Bounds on the lowest ²E′ and ⁴A₂′ levels of HeH₃²⁺ (centred triangle, R = 1 bohr)

Three electrons move in the continuum around fixed nuclei: H(1), H(2) and H(3) form an equilateral triangle, at a distance R from He at its centre, where R = 1. In atomic units Ĥ = h₁ + h₂ + h₃ + 1/r₁₂ + 1/r₁₃ + 1/r₂₃, with h = −∇²/2 − 2/r_He − 1/r_H(1) − 1/r_H(2) − 1/r_H(3). Energies omit the nuclear repulsion, 3·2/1 + 3·1/1.732 ≈ 7.732. The point group is D3h, with He at (0, 0, 0), H(1) at (1.00, 0, 0), H(2) at (−0.50, 0.87, 0) and H(3) at (−0.50, −0.87, 0). In each of the sectors ²E′ (transforming like x) and ⁴A₂′ (transforming like y(3x² − y²)), the levels are E₀ ≤ E₁ ≤ …, with each multiplet counted once. Enclose E₀.

Bounds are rounded outwards (lower ones and ρ down, upper ones up). Percentage gaps come from the printed numbers.

The simplest bound unites the centres. With the hydrogen-like g_A = −∇²/2 − 5/r_A, h = (2/5)g_He + (1/5)g_H(1) + (1/5)g_H(2) + (1/5)g_H(3), so dropping the repulsion and filling each g's shells gives at least −28.125 for doublets (1s² 2s) and −18.75 for quartets (1s 2s 2p). The states of h below −0.59 are counted by the eigenvalues above 1 of its Birman–Schwinger kernel. Expanding that in 2024 Sturmians, with a bound on the rest, shows that eigenvalue number 31 is at most 0.94, so there are only 30: 7×a₁′ + 6×e′ + 4×a₂″ + 3×e″ + a₂′. Gaussian orbitals |i⟩ approximate those, and 2×e′ + 2×a₁′ + e″ + a₂″ more allow for correlation. Bounds on their residuals prove h ≥ Σ eᵢ|i⟩⟨i| − 0.59(1 − P), where P projects on all 39. These are the main ones used below, with their radius about the centre of charge, their mean inverse distance from each kind of centre (which shows where they sit) and their e:

orbital | √⟨r²⟩ | ⟨1/r_He⟩ | ⟨1/r_H(1)⟩ | e
1a₁′ | 0.761 | 2.14 | 1.00 | −4.922
1e′ | 1.36 | 0.92 | 0.93 | −2.736
1a₂″ | 1.53 | 0.85 | 0.67 | −2.239
2a₁′ | 1.88 | 0.98 | 0.65 | −2.074
2e′ | 2.2 | 0.56 | 0.58 | −1.453
1e″ | 2.4 | 0.50 | 0.48 | −1.305
3e′ | 3.1 | 0.45 | 0.43 | −1.232
1a₂′ | 3.7 | 0.32 | 0.33 | −0.804
4e′ | 4.4 | 0.31 | 0.32 | −0.802

Without repulsion a configuration has its bare energy, the sum of its e. Bazley's projection restores part of the repulsion: by Cauchy–Schwarz, 1/r₁₂ is at least the operator that is (Q r₁₂ Q)⁻¹ on a set Q of orbital pairs and 0 elsewhere. One use of it is to split Ĥ into pairs, as half the sum of hᵢ + hⱼ + 2/rᵢⱼ. Each term is then above −6.311 (³E′) as a triplet and −7.598 (¹A₁′) as a singlet. That gives (3/4)(−6.311 − 7.598) ≥ −10.432 for doublets, which have on average 3/2 pairs of each kind, and (3/2)(−6.311) ≥ −9.467 for quartets, whose three pairs are all triplets. With the three projected repulsions kept together, a state with an electron outside P is only known to lie above the other two electrons' bound plus that electron's −0.59. That is a ceiling on the bounds, at −8.652 − 0.59 = −9.242 for doublets and −6.959 − 0.59 = −7.549 for quartets. With all pairs in Q, the sectors with the lowest bounds are:

sector | lowest configuration | bare | configurations | E₀ ≥
²E′ | (1a₁′)² 1e′ | −4.922 − 4.922 − 2.736 = −12.580 | 3416 | −9.979
²A₂″ | (1a₁′)² 1a₂″ | −4.922 − 4.922 − 2.239 = −12.083 | 1766 | −9.624
²A₁′ | (1a₁′)² 2a₁′ | −4.922 − 4.922 − 2.074 = −11.918 | 1890 | −9.604
²E″ | (1a₁′)² 1e″ | −4.922 − 4.922 − 1.305 = −11.149 | 3172 | ceiling
²A₂′ | (1a₁′)² 1a₂′ | −4.922 − 4.922 − 0.804 = −10.648 | 1522 | ceiling
⁴A₂′ | 1a₁′ (1e′)² | −4.922 − 2.736 − 2.736 = −10.394 | 758 | −8.459
⁴E″ | 1a₁′ 1e′ 1a₂″ | −4.922 − 2.736 − 2.239 = −9.897 | 1502 | −8.037
⁴E′ | 1a₁′ 1e′ 2a₁′ | −4.922 − 2.736 − 2.074 = −9.732 | 1540 | −8.027
⁴A₂″ | 1a₁′ 1a₂″ 2a₁′ | −4.922 − 2.239 − 2.074 = −9.235 | 796 | −7.606
⁴A₁′ | 1a₁′ 1e′ 2e′ | −4.922 − 2.736 − 1.453 = −9.111 | 790 | −7.586

The next bare energies in ²E′ are (1a₁′)² 2e′ at −11.297, (1a₁′)² 3e′ at −11.076 and (1a₁′)² 4e′ at −10.646. The next bare energies in ⁴A₂′ are 1a₁′ 1e′ 2e′ at −9.111, 1a₁′ 1e′ 3e′ at −8.890 and 1a₁′ 1e′ 4e′ at −8.460. With Q limited to pairs of the lowest orbitals (43 s in all), the ceiling and the first two levels' bounds are:

orbitals | ²E′ ceiling | E₀ ≥ | E₁ ≥ | ⁴A₂′ ceiling | E₀ ≥ | E₁ ≥
3 | −9.386 | −10.250 | −10.195 | −7.752 | −8.590 | −8.478
4 | −9.382 | −10.246 | −10.191 | −7.614 | −8.590 | −8.478
5 | −9.340 | −10.204 | −10.144 | −7.600 | −8.567 | −8.464
8 | −9.339 | −10.132 | −9.982 | −7.596 | −8.551 | −8.239
13 | −9.332 | −10.112 | −9.545 | −7.583 | −8.529 | −7.796
18 | −9.323 | −10.101 | −9.502 | −7.581 | −8.523 | −7.760
30 | −9.316 | −10.090 | ceiling | −7.576 | −8.515 | −7.597
35 | −9.312 | −10.074 | ceiling | −7.573 | −8.499 | −7.588
39 | −9.242 | −9.979 | ceiling | −7.549 | −8.459 | −7.563

For a normalized ψ of K symmetrized correlated Gaussians, λ = ⟨Ĥ⟩ is an upper bound and r = (Ĥ − λ)ψ is the residual. If λ < ρ ≤ E₁, then (Ĥ − E₀)(Ĥ − ρ) ≥ 0, which gives Temple's E₀ ≥ λ − ‖r‖²/(ρ − λ). Even with half its kinetic energy, h is certified to stay above −7.2. So with T the electrons' kinetic energy and any s > 0, Ĥ + c ≥ (T + s)/2 for c = 21.6 + s/2. Dividing the product by Ĥ + c discounts the residual's short wavelengths, and gives the weighted bound E₀ ≥ λ − μ(ρ + c)/(ρ − λ) for a certified μ ≥ 2⟨r|(T + s)⁻¹|r⟩. Both norms are rounded up far enough to cover the rounding of λ.

²E′ has ρ = −9.242, s = 5 and c = 24.1:

K | λ | ‖r‖² | μ | Temple's bound | weighted bound | seconds
1 | −9.434 | 10.4 | 0.600 | −63.7 | −55.866 | 0.2
2 | −9.663 | 8.97 | 0.292 | −31.0 | −19.969 | 0.4
4 | −9.789 | 6.52 | 0.146 | −21.8 | −13.755 | 1.0
8 | −9.839 | 5.71 | 0.0837 | −19.41 | −11.923 | 2.4
16 | −9.874 | 3.43 | 0.0298 | −15.31 | −10.575 | 7.2
32 | −9.885 | 2.12 | 0.0108 | −13.19 | −10.135 | 23
64 | −9.8895 | 1.12 | 0.00282 | −11.62 | −9.9543 | 89

In the last row ρ − λ = 0.6475, so the weighted bound subtracts 0.00282·14.858/0.6475 ≤ 0.0648.

⁴A₂′ has ρ = −7.563, s = 5 and c = 24.1:

K | λ | ‖r‖² | μ | Temple's bound | weighted bound | seconds
1 | −8.079 | 6.60 | 0.443 | −20.9 | −22.277 | 0.2
2 | −8.242 | 6.15 | 0.244 | −17.30 | −14.185 | 0.4
4 | −8.373 | 4.39 | 0.0916 | −13.80 | −10.244 | 1
8 | −8.410 | 2.79 | 0.0373 | −11.71 | −9.139 | 2.6
16 | −8.426 | 1.79 | 0.0115 | −10.51 | −8.647 | 7.2
32 | −8.4315 | 1.05 | 0.00316 | −9.65 | −8.4917 | 26
64 | −8.4327 | 0.572 | 0.000753 | −9.091 | −8.4471 | 94

In the last row ρ − λ = 0.8697, so the weighted bound subtracts 0.000753·16.537/0.8697 ≤ 0.0144.

Here are the lower bounds together. In brackets is each one's gap to the best upper bound, relative to the ionization energy (the ion's ground energy, from a separate trial function, less this level's upper bound: −8.586 + 9.889 = 1.303 for ²E′) and the mean electron repulsion (1.823 for ⁴A₂′).

method | ²E′ | ⁴A₂′
united centres | −28.125 (1400%) | −18.75 (566%)
bare | −12.580 (206%) | −10.394 (108%)
pairs | −10.432 (42%) | −9.467 (57%)
Bazley, 39 orbitals | −9.979 (6.9%) | −8.459 (1.4%)
Temple | −11.62 (133%) | −9.091 (36%)
weighted | −9.9543 (5.0%) | −8.4471 (0.79%)
E₀ ∈ | [−9.9543, −9.8895] | [−8.4471, −8.4327]

⁴A₂′ − ²E′ is in [1.4424, 1.5216], and the first row whose bound on ⁴A₂′ proves that order is "pairs". Adding at least 7.732 for the centres puts ²E′ above −2.223, at least 1.124 above separated ground-state He + H + H⁺ + H⁺ (at most −(2 − 5/16)² − 1/2 ≤ −3.347, by a screened 1s² trial function). Adding at least 7.732 for the centres puts ⁴A₂′ above −0.716, at least 2.284 above separated ground-state He⁺ + H + H + H⁺ (−2 − 1/2 − 1/2 = −3). The lowest doublet is ²E′, as the same methods give ²A₂″ ≥ −9.624, ²A₁′ ≥ −9.604 and at least −9.242 in every other sector. The lowest quartet is ⁴A₂′, as the same methods give ⁴E″ ≥ −8.037, ⁴E′ ≥ −8.027, ⁴A₂″ ≥ −7.606 and at least −7.586 in every other sector. The last trial functions have these means, which are not bounds (Σ runs over the electrons or their pairs, and equivalent centres are averaged):

state | kinetic energy | r₁₂ | Σ1/rᵢⱼ | Σ1/r_He | Σ1/r_H(1)
²E′ | 5.003 | 1.63 | 2.409 | 4.512 | 2.759
⁴A₂′ | 5.063 | 1.92 | 1.823 | 3.619 | 2.693